Zero-energy scattering off a soft barrier

(a) In three dimensions H = −∇² + V (ħ²/2m = 1), with V = 2 − 2r for r < 1 and V = 0 beyond. The regular zero-energy solution with ℓ = 0 has the radial part 1 − a/r outside. Enclose a.
(b) As in (a), with V = 2 − 2r³ in place of 2 − 2r.
(c) As in (a), with V = 2 − 2r⁴ in place of 2 − 2r.

Bounds are rounded outwards (lower ones down, upper ones up). Gaps and percentages come from the rounded numbers as printed.

(a) Write that part as f. Then f + Kf = 1, where K takes each rⁿ in Vf to (n + 3 − rⁿ⁺²)/((n + 2)(n + 3)). K is positive for the product (f, g) = ∫Vfg r²dr, and a = (1, (1 + K)⁻¹1). The Born terms are mₖ = (1, Kᵏ1).

m₀ = (1, 1) = 2/3 − 1/2 = 1/6. As K ≥ 0, a ≤ 1/6 < 0.1666667.

K1 = 1/3 − r²/3 + r³/6, so m₁ = (1, K1) = 2/9 − 1/6 − 2/15 + 1/6 − 1/21 = 13/315. Schwinger's a ≥ 2(1, g) − (g, (1 + K)g) with constant g gives a ≥ m₀²/(m₀ + m₁) = (1/6)²/(131/630) = 35/262 > 0.1335877.

m₂ = (K1, K1) = 2/27 − 1/18 − 4/45 + 1/9 − 1/18 + 5/162 − 1/180 = 17/1620. The same step on m₀ − a = (1, K(1 + K)⁻¹1) gives a ≤ m₀ − m₁²/(m₁ + m₂) = 1/6 − (13/315)²/(587/11340) < 0.1337633.

So 0.1335877 ≤ a ≤ 0.1337633, a gap of 0.13% of a itself. Numerically (uncertified) a ≈ 0.13375817. On the same scale the lower bound misses it by 0.13%, and the upper bounds 0.1666667 and 0.1337633 by 25% and 0.0038%. The partial sums of the Born series Σ(−1)ᵏmₖ are 0.167, 0.125 and 0.136.

(b) m₀ = (1, 1) = 2/3 − 1/3 = 1/3. As K ≥ 0, a ≤ 1/3 < 0.333334.

K1 = 3/5 − r²/3 + r⁵/15, so m₁ = (1, K1) = 2/5 − 2/15 − 1/5 + 1/10 − 2/165 = 17/110. Schwinger's a ≥ 2(1, g) − (g, (1 + K)g) with constant g gives a ≥ m₀²/(m₀ + m₁) = (1/3)²/(161/330) = 110/483 > 0.227743.

m₂ = (K1, K1) = 6/25 − 4/25 − 3/25 + 2/63 + 3/25 − 7/225 − 4/275 + 22/2925 − 1/1800 = 43877/600600. The same step on m₀ − a = (1, K(1 + K)⁻¹1) gives a ≤ m₀ − m₁²/(m₁ + m₂) = 1/3 − (17/110)²/(12427/54600) = 3565/15609 < 0.228394.

So 0.227743 ≤ a ≤ 0.228394, a gap of 0.29% of a itself. Numerically (uncertified) a ≈ 0.2283635. On the same scale the lower bound misses it by 0.27%, and the upper bounds 0.333334 and 0.228394 by 46% and 0.013%. The partial sums of the Born series Σ(−1)ᵏmₖ are 0.333, 0.179 and 0.252.

(c) m₀ = (1, 1) = 2/3 − 2/7 = 8/21. As K ≥ 0, a ≤ 8/21 < 0.380953.

K1 = 2/3 − r²/3 + r⁶/21, so m₁ = (1, K1) = 4/9 − 2/15 − 4/21 + 16/189 − 2/273 = 2432/12285. Schwinger's a ≥ 2(1, g) − (g, (1 + K)g) with constant g gives a ≥ m₀²/(m₀ + m₁) = (8/21)²/(1016/1755) = 1560/6223 > 0.250682.

m₂ = (K1, K1) = 8/27 − 8/45 − 2/21 + 64/567 − 2/77 − 8/819 + 2/441 − 2/8379 = 5645824/53918865. The same step on m₀ − a = (1, K(1 + K)⁻¹1) gives a ≤ m₀ − m₁²/(m₁ + m₂) = 8/21 − (2432/12285)²/(16319872/53918865) < 0.251473.

So 0.250682 ≤ a ≤ 0.251473, a gap of 0.31% of a itself. Numerically (uncertified) a ≈ 0.2514330. On the same scale the lower bound misses it by 0.30%, and the upper bounds 0.380953 and 0.251473 by 52% and 0.016%. The partial sums of the Born series Σ(−1)ᵏmₖ are 0.381, 0.183 and 0.288.